Quantum free energy of a quartic–sextic well at T = 1

With ħ and Boltzmann's constant 1, H = p²/2 + V on the whole line, and V = (1/4)x⁶ + (1/2)x⁴ + (1/2)x². Bound F = −T ln Z, where Z = tr e^(−H/T).

Bounds are rounded outwards (lower ones down, upper ones up), and the gaps between them come from the printed numbers, unless stated otherwise.

Take a Gaussian state centred at 0 with variances 2/7 in x and 4/3 in p. By Wick, ⟨x⁶⟩ = 120/343, ⟨x⁴⟩ = 12/49 and ⟨x²⟩ = 2/7, so ⟨H⟩ = 2/3 + 30/343 + 6/49 + 1/7 = 1049/1029. The variances' product is (n + ½)² = 8/21, and that Bose occupation n gives the entropy S = (n + 1)ln(n + 1) − n ln n ≈ 0.3751. Any state has ⟨H⟩ − TS ≥ F (Gibbs–Bogoliubov), so F ≤ 0.6444.

Oscillator states |n⟩ of frequency 9/4 have ⟨H⟩ ≈ 0.05487n³ + 0.2305n² + 1.605n + 0.7888, whose lowest values are 0.789, 2.679, 5.360, 9.160, 14.408. By Peierls's inequality their Boltzmann factors sum to at most Z, so all those with n ≤ 39 together give F ≤ 0.6391.

From below, V = (19/16)x² − 3/16 + P with P = ((1/4)x² + 3/4)(x² − 1/2)² ≥ 0. Dropping P lowers every level, and leaves a harmonic well with floor −3/16 and ω² = 19/8. The floor plus T ln(2 sinh(ω/2T)), about −0.18750 + 0.52957, gives F ≥ 0.3420.

Golden–Thompson, tr e^(A+B) ≤ tr e^A e^B, puts F above its classical value: Z ≤ √(T/2π) ∫e^(−V/T). The first factor is 0.39894, and interval arithmetic puts the integral at most 1.6379, so F ≥ 0.4255. Keeping ω²x²/2 with the kinetic energy, for ω = 2, Mehler's kernel gives Z ≤ √(ω/(2π sinh(ω/T))) ∫exp((κx² − V)/T) with κ = ω²/2 − Tω tanh(ω/2T) ≈ 0.4768. The first factor is 0.29625, and with κ unrounded the integral is at most 1.919, so F ≥ 0.5647.

Jensen's inequality for paths about their centroid (Feynman–Hibbs) smears V with variance 1/(12T) = 1/12 into (1/4)x⁶ + (13/16)x⁴ + (53/64)x² + 125/2304. The same formula then bounds Z from below, with an integral of at least 1.3479, so F ≤ 0.6204. Binding paths to their centroid with frequency ω = 2 (Feynman–Kleinert) cuts the variance to v = (T/ω²)(u coth u − 1) ≈ 0.0782588, where u = ω/2T, and adds T ln(sinh u/u) − ω²v/2 ≈ 0.004922. The potential is then about 0.25x⁶ + 0.7935x⁴ + 0.8037x² + 0.05504. Unrounded, it gives an integral of at least 1.3584, so F ≤ 0.6127.

Another split, picked for its gap in a larger basis, is V = (11/2)x² − 6 + P with P = ((1/4)x² + 3/2)(x² − 2)². Now keep P, and let Π project on the harmonic well's lowest states. The levels of ΠHΠ bound F from above. Replacing P by the smaller PΠ(ΠPΠ)⁻¹ΠP (Bazley–Fox) bounds it from below, and changes only finitely many harmonic levels, so the rest sum exactly. Gaps are relative to the estimated mean energy above V's minimum, Δ ≈ 1.06.
states | F ≥ | F ≤ | gap/Δ | time
2 | 0.302 | 0.828 | 50% | <0.01 s
4 | 0.603 | 0.615 | 1.1% | <0.01 s
6 | 0.6055 | 0.6084 | 0.27% | <0.01 s
8 | 0.60618 | 0.60643 | 0.024% | <0.01 s
12 | 0.6062168 | 0.6062228 | 0.00057% | <0.01 s
16 | 0.6062179 | 0.6062183 | 3.8×10⁻⁵% | <0.01 s
With 8 states the first levels lie in [0.7618, 0.7620], [2.6295, 2.6298], [5.08, 5.10], [7.99, 8.01], [11.22, 11.50]. With the first split, 12 states would leave an unrounded gap of 0.053% of Δ. That split's harmonic bound beats the first row's lower bound.

These are the bounds on F over a range of temperatures, with each simple method's parameters chosen anew.
T | harmonic: F ≥ | classical: F ≥ | Mehler: F ≥ | 16 states | Gaussian: F ≤ | Peierls: F ≤ | Hibbs: F ≤ | Kleinert: F ≤
4 | −3.491 | −2.583 | −2.513 | [−2.478, −2.477] | −2.205 | −2.327 | −2.475 | −2.476
2 | −0.596 | −0.240 | −0.144 | [−0.103, −0.102] | 0.002 | −0.037 | −0.098 | −0.100
1 | 0.342 | 0.425 | 0.564 | [0.606, 0.607] | 0.645 | 0.640 | 0.621 | 0.613
1/2 | 0.568 | 0.496 | 0.704 | [0.749, 0.750] | 0.770 | 0.768 | 0.802 | 0.762
1/4 | 0.601 | 0.396 | 0.702 | [0.761, 0.762] | 0.778 | 0.778 | 1.042 | 0.777